Confining the equilibrium size of ³Σg⁺ in two electrons on two charges 5/4

Two electrons move in the continuum around fixed point charges: X(1) and X(2) are a distance R apart. In atomic units Ĥ = h₁ + h₂ + 1/r₁₂ + C/R, with h = −∇²/2 − (5/4)/r_X(1) − (5/4)/r_X(2). Here C/R is the centres' exact repulsion, so C is 1.5625. The point group is D∞h, of whose rotations about the z axis only multiples of 45° are used to sort the states. E(R) is the lowest level in ³Σg⁺ (totally symmetric). Where is its minimum?

Bounds are rounded outwards (lower ones down, upper ones up), and each chord's constant term comes from its rounded slope. Gaps and the percentage come from the printed numbers, and the gaps are rounded up.

At each size, h is replaced by certified lower bounds on its levels, and 1/r₁₂ by the smaller (Q r₁₂ Q)⁻¹ on a set Q of orbital pairs. That is Bazley's lower bound on E, and it also gives a ρ below the next level. A normalized ψ of K correlated Gaussians gives the upper bound λ, with residual r = (Ĥ − λ)ψ. For a shift c that makes Ĥ + c positive, (Ĥ − E)(Ĥ − ρ)/(Ĥ + c) ≥ 0. This weighted form of Temple's inequality puts E within the gap μ(ρ + c)/(ρ − λ) of λ, for a certified μ ≥ ⟨r|(Ĥ + c)⁻¹|r⟩, rounded up far enough to cover the rounding of λ. An uncertified scan with a small basis locates the well and guides the choice of sizes. At R = 1.92, where ρ = −0.922 and c = 4.487:

K | λ | weighted gap
8 | −1.0267 | 0.00266·3.565/0.1047 ≤ 0.0906
16 | −1.0279 | 0.000693·3.565/0.1059 ≤ 0.0234
32 | −1.02825 | 8.05×10⁻⁵·3.565/0.10625 ≤ 0.00271
64 | −1.028286 | 6.25×10⁻⁶·3.565/0.106286 ≤ 0.000210
128 | −1.0282886 | 7.45×10⁻⁷·3.565/0.1062886 ≤ 0.0000250
256 | −1.02828883 | 1.44×10⁻⁷·3.565/0.10628883 ≤ 0.00000483

The well's lowest upper bound is U = −1.02828883, at R = 1.92. Other sizes, each with its own c, can do with fewer Gaussians where they lie well above that:

R | Bazley | ρ | K | λ | weighted gap | best lower bound L | seconds
0.8 | −0.6279 | −0.478 | 8 | −0.6259 | 0.00178·5.569/0.1479 ≤ 0.0671 | −0.6279 | 7.0
1.45 | −1.0020 | −0.880 | 8 | −0.9988 | 0.00234·3.943/0.1188 ≤ 0.0777 | −1.0020 | 7.3
1.75 | −1.0273 | −0.915 | 64 | −1.025590 | 4.84×10⁻⁶·3.693/0.110590 ≤ 0.000162 | −1.025752 | 11
1.86 | −1.0296 | −0.919 | 128 | −1.0279787 | 7.23×10⁻⁷·3.541/0.1089787 ≤ 0.0000235 | −1.0280022 | 19
1.898 | −1.0299 | −0.920 | 256 | −1.02824568 | 1.91×10⁻⁷·3.557/0.10824568 ≤ 0.00000628 | −1.02825196 | 46
1.911 | −1.0298 | −0.921 | 256 | −1.02828058 | 1.64×10⁻⁷·3.562/0.10728058 ≤ 0.00000545 | −1.02828603 | 43
1.92 | −1.0300 | −0.922 | 256 | −1.02828883 | 1.44×10⁻⁷·3.565/0.10628883 ≤ 0.00000483 | −1.02829366 | 50
1.932 | −1.0299 | −0.922 | 256 | −1.02828024 | 9.51×10⁻⁸·3.57/0.10628024 ≤ 0.00000320 | −1.02828344 | 46
1.95 | −1.0297 | −0.922 | 256 | −1.02822684 | 1.08×10⁻⁷·3.577/0.10622684 ≤ 0.00000364 | −1.02823048 | 45
2 | −1.0294 | −0.922 | 128 | −1.0278419 | 7.28×10⁻⁷·3.597/0.1058419 ≤ 0.0000248 | −1.0278667 | 19
2.15 | −1.0264 | −0.924 | 64 | −1.024989 | 6.58×10⁻⁶·3.45/0.100989 ≤ 0.000225 | −1.025214 | 12
2.55 | −1.0122 | −0.935 | 16 | −1.0100 | 0.000770·3.353/0.0750 ≤ 0.0345 | −1.0122 | 10
3.5 | −0.9750 | −0.930 | 8 | −0.9696 | 0.00568·3.324/0.0396 ≤ 0.4768 | −0.9750 | 8.9
4.5 | −0.9566 | −0.949 | 8 | −0.9521 | 0.00282·3.404/0.0031 ≤ 3.0966 | −0.9566 | 9.6
4.8 | −0.9553 | −0.955 | 32 | −0.95433 | no bound | −0.9553 | 10
5.2 | −0.9612 | −0.956 | 8 | −0.9530 | no bound | −0.9612 | 11
5.5 | −0.9653 | −0.956 | 16 | −0.9599 | 0.00459·3.46/0.0039 ≤ 4.0722 | −0.9653 | 10
7.2 | −0.9774 | −0.961 | 8 | −0.9676 | 0.00707·3.522/0.0066 ≤ 3.7729 | −0.9774 | 8.2
8.5 | −0.9790 | −0.965 | 8 | −0.9726 | 0.00543·3.552/0.0076 ≤ 2.5379 | −0.9790 | 8.8

Scaling lengths by R turns R²Ĥ into a kinetic energy plus R times a fixed potential, so R²E is concave and lies above its chords. Between sizes a and b, R²(E − U) is therefore at least its own chord less |U|(R − a)(b − R). Give each size with L > U the reach w = R√((L − U)/|U|), rounded down. By Cauchy–Schwarz, E stays above U between two sizes whose reaches add up to more than the step between them:

R | L − U | w | w + next w, against the step
0.8 | 0.40038883 | 0.499 | 0.73 > 0.65
1.45 | 0.02628883 | 0.231 | 0.3179 > 0.3
1.75 | 0.00253683 | 0.0869 | 0.1179 > 0.11
1.86 | 0.00028663 | 0.031 | 0.0423 > 0.038
1.898 | 0.00003687 | 0.0113 | 0.01445 > 0.013
1.911 | 0.00000280 | 0.00315 | —
1.92 | −0.00000483 | no reach | —
1.932 | 0.00000539 | 0.00442 | 0.01902 > 0.018
1.95 | 0.00005835 | 0.0146 | 0.0551 > 0.05
2 | 0.00042213 | 0.0405 | 0.1575 > 0.15
2.15 | 0.00307483 | 0.117 | 0.435 > 0.4
2.55 | 0.01608883 | 0.318 | 1.114 > 0.95
3.5 | 0.05328883 | 0.796 | 1.976 > 1
4.5 | 0.07168883 | 1.18 | 2.45 > 0.3
4.8 | 0.07298883 | 1.27 | 2.59 > 0.4
5.2 | 0.06708883 | 1.32 | 2.68 > 0.3
5.5 | 0.06298883 | 1.36 | 2.96 > 1.7
7.2 | 0.05088883 | 1.6 | 3.46 > 1.3
8.5 | 0.04928883 | 1.86 | —

For small R, uniting the centres and dropping the electrons' repulsion (1s 2s, charge 5/2) gives E ≥ −3.90625 + 1.5625/R, which is at least −0.79 up to R = 0.5. Its reach there is 0.24, and 0.739 > 0.3 joins it to R = 0.8. Over R ≤ 8.5, then, E is lowest between R = 1.911 and 1.932 (±0.55%), which proves a local minimum. The chords there, rounded down to R²E ≥ 3.77887718 − 3.94248903R and 3.80829005 − 3.95780823R, keep E above −1.0282962 and −1.0282992, so that minimum is in [−1.0282992, −1.02828883]. E is at least −0.9553 at R = 4.8 and down to −0.9726 or less at 8.5, so a barrier separates the well from the latter size. Scaling a trial function of kinetic energy T from its own size a gives E(R) ≤ T(a/R)² + (λ − T)(a/R). That is weakest between R = 3.5 and 4.5, where T = 0.8622 and 0.9349, and keeps E below −0.940 all the way. So the barrier is between 0.07298883 and 0.0882992 high. The minimum is at least 0.5342008 above separated centres with one 1s electron on a charge 5/4 and one 1s electron on another charge 5/4 (−25/32 − 25/32 = −1.5625). Bazley's bounds alone first exceed U at R = 1.75 and 2.15, going outwards.